Lower bounds from smaller clusters, for charges (+3, −1, −2, +2, −2) of masses (10, 1.5, 1.5, 1, 1)

Five point charges move in continuous three-dimensional space, with H = Σ pᵢ²/2mᵢ + Σᵢ<ⱼ qᵢqⱼ/rᵢⱼ and ħ = 1. Particles 1 to 5 have charges +3, −1, −2, +2, −2 and masses 10, 1.5, 1.5, 1, 1. E is the bottom of the spectrum, at zero total momentum. Labels such as 12 name groups of particles. Bound E by splitting H.

Bounds are rounded outwards (lower ones down, upper ones up), with each ν in the sums over pairs rounded down. Gaps, and percentages of them, come from the printed numbers.

If H is split into pieces, E is at least the sum of their ground energies. An attraction −g/r with kinetic energy νk²/2, where the momentum k is conjugate to the separation, has the ground energy −g²/(2ν). An isolated pair has ν = 1/mᵢ + 1/mⱼ:
attracting pairs | g | ν | energy alone
12 | 3 | 23/30 | −5.870
13 | 6 | 23/30 | −23.48
15 | 6 | 1.1 | −16.36
24 | 2 | 5/3 | −1.2
34 | 4 | 5/3 | −4.8
45 | 4 | 2 | −4

Drop the repulsions (14, 23, 25, 35) and divide each particle's kinetic energy equally among its attractions. Rounded down, the pairs get ν₁₂ = ν₁₃ = 11/30; ν₁₅ = 8/15; ν₂₄ = ν₃₄ = 2/3; ν₄₅ = 5/6, so E ≥ −½[9/(11/30) + 36/(11/30) + 36/(8/15) + 4/(2/3) + 16/(2/3) + 16/(5/6)] ≥ −119.714. Better, particle 1 gives all to 13; 2 gives 0.63 to 12 and 0.37 to 24; 3 gives all to 13; 4 gives 0.04 to 24, 0.56 to 34 and 0.4 to 45; 5 gives 0.84 to 15 and 0.16 to 45. Then ν₁₂ = 0.42; ν₁₃ = 23/30; ν₁₅ = 0.84; ν₂₄ = 0.2866; ν₃₄ = ν₄₅ = 0.56, and E ≥ −½[9/0.42 + 36/(23/30) + 36/0.84 + 4/0.2866 + 2 × 16/0.56] ≥ −91.171.

At zero total momentum p₁ can be eliminated, and any combination Σcₙpₙ with cⱼ − cᵢ = 1 (and c₁ = 0) is conjugate to the separation of i and j. A semidefinite program picks
k₁₂ = p₂ + 0.045p₃ + 0.145p₄ + 0.057p₅, ν₁₂ = 0.6
k₁₃ = 0.127p₂ + p₃ + 0.277p₄ + 0.105p₅, ν₁₃ = 0.714
k₁₅ = 0.09p₂ + 0.059p₃ + 0.225p₄ + p₅, ν₁₅ = 0.952
k₂₄ = −0.512p₂ + 0.032p₃ + 0.488p₄ + 0.051p₅, ν₂₄ = 0.516
k₃₄ = 0.09p₂ − 0.229p₃ + 0.771p₄ + 0.094p₅, ν₃₄ = 0.845
k₄₅ = −0.068p₂ − 0.047p₃ − 0.626p₄ + 0.374p₅, ν₄₅ = 0.914
To three decimals, Σνk² is 0.766p₂² + 0.765p₃² + 1.099p₄² + 1.098p₅² + 0.2p₂·p₃ + 0.2p₂·p₄ + 0.2p₂·p₅ + 0.2p₃·p₄ + 0.199p₃·p₅ + 0.2p₄·p₅, and twice the kinetic energy is 0.767p₂² + 0.767p₃² + 1.1p₄² + 1.1p₅² + 0.2p₂·p₃ + 0.2p₂·p₄ + 0.2p₂·p₅ + 0.2p₃·p₄ + 0.2p₃·p₅ + 0.2p₄·p₅. Unrounded, the latter minus the former is positive semidefinite. So E ≥ −½[9/0.6 + 36/0.714 + 36/0.952 + 4/0.516 + 16/0.845 + 16/0.914] ≥ −73.714.

A triple can also keep part of a repulsion. Each takes a positive part of the kinetic form, which fixes its three ν (rounded here, with their shares of the isolated values; the rest of each is spent in triples that lack that pair). Its energy is at least inf (hφ)/φ for its Hamiltonian h and any φ > 0 (Barta). Here log φ is a polynomial of 255 terms in compactified distances, and Bernstein expansions verify the infimum. With optimized shares:
123: potential −2.25/r₁₂ − 1.14/r₁₃ + 1.82/r₂₃, with ν₁₂ = 0.5079 (66%), ν₁₃ = 0.1394 (18%), ν₂₃ = 0.4255 (32%). Its pair 12 alone would have −4.984, and the triple is above −5.0197.
125: potential −0.51/r₁₂ − 0.42/r₁₅ + 0.48/r₂₅, with ν₁₂ = 0.11906 (16%), ν₁₅ = 0.08252 (7.5%), ν₂₅ = 0.10679 (6.4%). Its pair 12 alone would have −1.092, and the triple is above −1.1215.
135: potential −3/r₁₃ − 3.96/r₁₅ + 3.76/r₃₅, with ν₁₃ = 0.3655 (48%), ν₁₅ = 0.6248 (57%), ν₃₅ = 0.6764 (41%). Its pair 15 alone would have −12.55, and the triple is above −12.6761.
124: potential −0.24/r₁₂ − 0.38/r₂₄ + 0.3/r₁₄, with ν₁₂ = 0.08654 (11%), ν₂₄ = 0.16253 (9.8%), ν₁₄ = 0.01523 (1.4%). Its pair 24 alone would have −0.4442, and the triple is above −0.4565.
134: potential −1.86/r₁₃ − 3.6/r₃₄ + 3.3/r₁₄, with ν₁₃ = 0.2586 (34%), ν₃₄ = 0.9183 (55%), ν₁₄ = 0.2472 (22%). Its pair 34 alone would have −7.057, and the triple is above −7.1297.
234: potential −0.18/r₂₄ − 0.16/r₃₄ + 0.18/r₂₃, with ν₂₄ = 0.07893 (4.7%), ν₃₄ = 0.05971 (3.6%), ν₂₃ = 0.00339 (0.25%). Its pair 34 alone would have −0.2144, and the triple is above −0.2342.
245: potential −1.44/r₂₄ − 1.2/r₄₅ + 1.52/r₂₅, with ν₂₄ = 0.6088 (37%), ν₄₅ = 0.4542 (23%), ν₂₅ = 0.0211 (1.3%). Its pair 24 alone would have −1.703, and the triple is above −1.7117.
345: potential −0.24/r₃₄ − 0.28/r₄₅ + 0.24/r₃₅, with ν₃₄ = 0.09969 (6.0%), ν₄₅ = 0.11766 (5.9%), ν₃₅ = 0.00182 (0.11%). Its pair 45 alone would have −0.3332, and the triple is above −0.3911.
145: potential −1.62/r₁₅ − 2.52/r₄₅ + 2.4/r₁₄, with ν₁₅ = 0.3752 (34%), ν₄₅ = 0.8403 (42%), ν₁₄ = 0.1103 (10%). Its pair 45 alone would have −3.779, and the triple is above −3.8099.
So E ≥ −5.0197 − 1.1215 − 12.6761 − 0.4565 − 7.1297 − 0.2342 − 1.7117 − 0.3911 − 3.8099 ≥ −32.551.

From above, 300 correlated Gaussians give E ≤ −29.081, in ball arithmetic. Relative to that energy:
pieces | E ≥ | gap | seconds
pairs, equal shares | −119.714 | 312% | –
pairs, tuned shares | −91.171 | 214% | –
pairs, mixed momenta | −73.714 | 153% | 0.04
triples | −32.551 | 12% | 180
Thus −32.551 ≤ E ≤ −29.081, from the row for triples. Triples close 92% of the gap that pairs leave.

The rest is uncertified. The triples' own trial energies add up to −32.261, so up to about 8.4% of their gap comes from bounding them, and the rest from the splitting. With the repulsions dropped, the best triples would give about −71.6. In the Gaussian state the repulsion is 7.74 (14), 2.24 (23), 1.92 (25) and 9.12 (35), or 47% of the pairs' gap of 44.633. Each triple's mean in that state exceeds its bound. The last column is the loss, relative to |E|, of the best splitting without that triple and its copies.
triple | mean | excess, over all copies | loss without it
123 | −4.7565 | 0.2632 | 9.3%
125 | −0.8890 | 0.2325 | under 0.5%
135 | −12.0313 | 0.6448 | 34%
124 | −0.1938 | 0.2627 | under 0.5%
134 | −6.6570 | 0.4727 | 19%
234 | −0.1102 | 0.1240 | under 0.5%
245 | −1.1957 | 0.5160 | 4.1%
345 | −0.0342 | 0.3569 | under 0.5%
145 | −3.2141 | 0.5958 | 12%

The relaxations' optimal ⟨1/r⟩, beside the Gaussian state's:
pairs | coupling | pairs' optimum | triples' optimum | Gaussians
12 | −3 | 5.00 | 2.4 | 1.19
13 | −6 | 8.40 | 5.5 | 7.27
14 | +6 | dropped | 1.1 | 1.29
15 | −6 | 6.30 | 3.4 | 3.01
23 | +2 | dropped | 1.0 | 1.12
24 | −2 | 3.88 | 1.7 | 1.12
25 | +2 | dropped | 0.91 | 0.959
34 | −4 | 4.73 | 2.1 | 1.33
35 | +4 | dropped | 1.2 | 2.28
45 | −4 | 4.38 | 1.9 | 1.60